Weighted clusters for the spin-1/2 XY model on a bond-depleted checkerboard lattice, J = (0.4, 1), Δ = 0

Spins 1/2 sit on an infinite checkerboard lattice with 1/3 of its bonds removed. Its 2D cell has two sites (A1, A2), and A1(0,1) is A1 shifted by (0,1) cells. Each cell's four bonds form two symmetry classes:
class 1, J₁ = 0.4: A1–A1(0,1), A2–A2(1,0) (making chains)
class 2, J₂ = 1: A1–A2, A1–A2(−1,1) (making chains)
H = Σ J (SˣᵢSˣⱼ + SʸᵢSʸⱼ + Δ SᶻᵢSᶻⱼ) counts each bond once, with Δ = 0 and ħ = 1. Bound the ground-state energy per site, e.

Bounds are rounded outwards (lower ones down, upper ones up). Unless stated otherwise, gaps and percentages come from the printed numbers.

Let t₁, t₂ be the means of ⟨SˣSˣ + SʸSʸ⟩ over each class and z₁, z₂ those of ⟨SᶻSᶻ⟩ over each class. Then e = 0.4 t₁ + t₂. One bond splits by its total Sᶻ, with levels −0.2, 0.2, 0 in class 1; −0.5, 0.5, 0 in class 2. Term by term, e ≥ −0.2 − 0.5 = −0.7000.

Any state bounds e from above. These repeat a unit along the given cell vectors, perhaps with commuting or disjoint gates on top, so that interval arithmetic can evaluate them on the infinite lattice.
optimized unit | repeated by | e ≤
four unentangled spins | (1,1) (1,−1) | −0.35 + 10⁻⁶
four spins with 8 commuting gates exp(−iθSᶻSᶻ), one a bond, in local axes | (1,1) (1,−1) | −0.3863
two 12-site clusters | (4,0) (1,3) | −0.3820
one 16-site cluster joined by four 4-site gates | (2,−2) (1,3) | −0.3896

For Anderson's cluster bound, spread one cell's total couplings, 0.8 for t₁, 2 for t₂, 0 for z₁ and 0 for z₂, over the matching terms in a cluster, to make an operator W. Averaged over its symmetry copies, ⟨W⟩ = 2e in the ground state, so e ≥ λ/2 for its lowest eigenvalue λ. The weights can be tuned, and other terms added with weights that cancel over equivalent places, since neither changes that average. These are six of 50 clusters tried with tuned weights, each the best trade-off of bound and simplicity in its size range, except V, picked as a weaker contrast:
I, a class-2 bond with four of its six neighbours: A1, A2, A1(0,−1), A2(−1,0), A1(1,−1), A2(−1,1)
II, a class-2 bond with its six neighbours: A1, A2, A1(0,−1), A2(−1,0), A1(1,−1), A2(−1,1), A1(0,1), A2(1,0)
III, a class-2 bond with its six neighbours and two further sites: A1, A2, A1(0,−1), A2(−1,0), A1(1,−1), A2(−1,1), A1(0,1), A2(1,0), A1(−1,1), A2(1,−1)
IV, a class-2 bond with its six neighbours and four further sites: A1, A2, A1(0,−1), A2(−1,0), A1(1,−1), A2(−1,1), A1(0,1), A2(1,0), A1(−1,0), A2(0,−1), A1(−1,1), A2(1,−1)
V, a square with its eight neighbours: A1, A2, A2(−1,0), A1(0,−1), A1(−1,0), A2(0,−1), A1(1,−1), A2(−1,1), A1(0,1), A2(1,0), A1(0,−2), A2(−2,0)
VI, a class-2 bond with its six neighbours and six further sites: A1, A2, A1(0,−1), A2(−1,0), A1(1,−1), A2(−1,1), A1(0,1), A2(1,0), A1(−1,0), A2(0,−1), A1(−1,1), A2(1,−1), A1(1,−2), A2(−2,1)

The table has certified lower bounds on e, with the number of free weights in brackets. The gap is from a row's best bound to the best trial state's energy, relative to that energy's magnitude, 0.3896.
cluster | sites | bonds by class | equal weights | tuned weights | added pair terms | added four-site terms | gap | seconds
I | 6 | 2+4 | −0.4588 | −0.4369 (4) | none free | −0.4369 (5) | 12% | 0.2
II | 8 | 4+4 | −0.4516 | −0.4222 (6) | −0.4204 (12) | −0.4203 (36) | 7.9% | 0.8
III | 10 | 4+6 | −0.4482 | −0.4154 (8) | −0.4117 (24) | not run | 5.7% | 1
IV | 12 | 6+8 | −0.4279 | −0.4108 (12) | −0.4063 (40) | not run | 4.3% | 3
V | 12 | 6+6 | −0.4277 | −0.4127 (4) | −0.4103 (12) | not run | 5.3% | 2
VI | 14 | 8+10 | −0.4202 | −0.4076 (16) | −0.4032 (62) | not run | 3.5% | 27
On VI, tuned weights close 41% of the gap from −0.4202 and added pair terms 14%.

Number the sites of IV from 1 to 12. Each row's terms share its weight evenly.
for | terms | equal weight | mean in a ground state of that W | tuned weight
t₁ | 1–3, 2–4 | 4/15 | −0.223 | 0.69
t₁ | 1–7, 2–8 | 4/15 | −0.311 | 0.19
t₁ | 9–11, 10–12 | 4/15 | −0.248 | −0.08
t₂ | 1–2 | 0.25 | −0.280 | 0.7
t₂ | 1–6, 2–5 | 0.5 | −0.273 | 0.78
t₂ | 3–4 | 0.25 | −0.273 | 0.1
t₂ | 3–10, 4–9 | 0.5 | −0.362 | 0.23
t₂ | 5–12, 6–11 | 0.5 | −0.382 | 0.19
z₁ | 1–3, 2–4 | 0 | −0.025 | −0.24
z₁ | 1–7, 2–8 | 0 | −0.072 | 0.15
z₁ | 9–11, 10–12 | 0 | −0.052 | 0.09
z₂ | 1–2 | 0 | −0.057 | −0.1
z₂ | 1–6, 2–5 | 0 | −0.062 | 0
z₂ | 3–4 | 0 | −0.061 | 0.13
z₂ | 3–10, 4–9 | 0 | −0.122 | −0.02
z₂ | 5–12, 6–11 | 0 | −0.141 | −0.01
Equal weights let t₂ be −0.382 on 5–12 but −0.273 on the equivalent 1–6. Tuning gives these two terms the weights 0.095 and 0.39, and both means become −0.309 in a mixture of the tuned W's lowest states. For total Sᶻ = 0, 1, 2, 3, 4, W's lowest levels are −0.8216, −0.8145, −0.7915, −0.7459, −0.6477, and no other sector goes below the least of them. With these rounded weights, interval Cholesky factorization proves W ≥ −0.8216, so e ≥ −0.4108.

That optimum still tells apart operators that the lattice makes equivalent. Added terms equalize the sets (a), (b) and (c) in turn, each the best of up to four tried, using six of the 28 further free weights.
set | added terms | mean just before its turn | weight
(a) | SˣSˣ + SʸSʸ on 1–12, 2–11 | −0.220 | 0.1
(a) | SˣSˣ + SʸSʸ on 5–6 | −0.238 | −0.05
(a) | SˣSˣ + SʸSʸ on 7–8 | −0.286 | −0.04
(a) | SˣSˣ + SʸSʸ on 9–10 | −0.291 | −0.01
(b) | SˣSˣ + SʸSʸ on 1–4, 2–3 | 0.236 | −0.17
(b) | SˣSˣ + SʸSʸ on 5–8, 6–7 | 0.255 | 0.19
(b) | SˣSˣ + SʸSʸ on 5–10, 6–9 | 0.229 | −0.02
(c) | SˣSˣ + SʸSʸ on 3–11, 4–12 | −0.231 | 0.09
(c) | SˣSˣ + SʸSʸ on 5–7, 6–8 | −0.258 | −0.09
The 16 earlier weights are now 0.4, 0.51, −0.11, 0.51, 0.87, 0.28, 0.26, 0.08, 0.08, −0.22, 0.14, 0.17, −0.25, 0.01, 0.06, 0.01. With this rounding, W ≥ −0.8164, so e ≥ −0.4082, a gain of 0.0026. With unrounded weights, the three steps bring 47.4%, 28.2% and 24.4% of the gain. The table's −0.4063 comes from a separate certificate, with all 40 free weights tuned to seven decimals.

The best lower bound is the table's entry for VI with added pair terms, whose certificate isn't printed. So −0.4032 ≤ e ≤ −0.3896, which is 0.0396 to 0.0532 below the unentangled state's −0.35. Quantum Monte Carlo on 968 sites at temperature 1/40 gives an uncertified −0.3927 ± 0.0001, 77% of the way from the lower bound to the upper.
uncertified mean | optimum of cluster VI | best trial state | difference × coefficient in e
t₁ | −0.2462 | −0.2301 | 0.0064
t₂ | −0.3047 | −0.2975 | 0.0072
z₁ | −0.0255 | −0.0165 | 0.0000
z₂ | −0.0699 | −0.0653 | 0.0000
The last column adds up to 0.0136, which is cluster VI's gap.

Retuning cluster IV, without added terms, at other values of Δ gives these bounds, beside its uncertified means:
Δ | e ≥ | t₁ | t₂ | z₁ | z₂
−0.6 | −0.3677 | −0.27 | −0.29 | −0.03 | −0.05
−0.4 | −0.3799 | −0.27 | −0.30 | −0.03 | −0.06
−0.2 | −0.3943 | −0.26 | −0.30 | −0.03 | −0.07
0.2 | −0.4295 | −0.25 | −0.31 | −0.04 | −0.09
0.4 | −0.4506 | −0.24 | −0.31 | −0.04 | −0.10
0.8 | −0.5022 | −0.20 | −0.30 | −0.06 | −0.12
Used as a trial state at another Δ, the original ground state has energy e + (0.4 z₁ + z₂)(Δ), which can't be below that row's bound. Since e ≤ −0.3896, Δ = 0.8 gives 0.4 z₁ + z₂ ≥ (−0.5022 + 0.3896)/0.8 ≥ −0.141 and Δ = −0.6 gives 0.4 z₁ + z₂ ≤ (−0.3677 + 0.3896)/(−0.6) ≤ −0.036.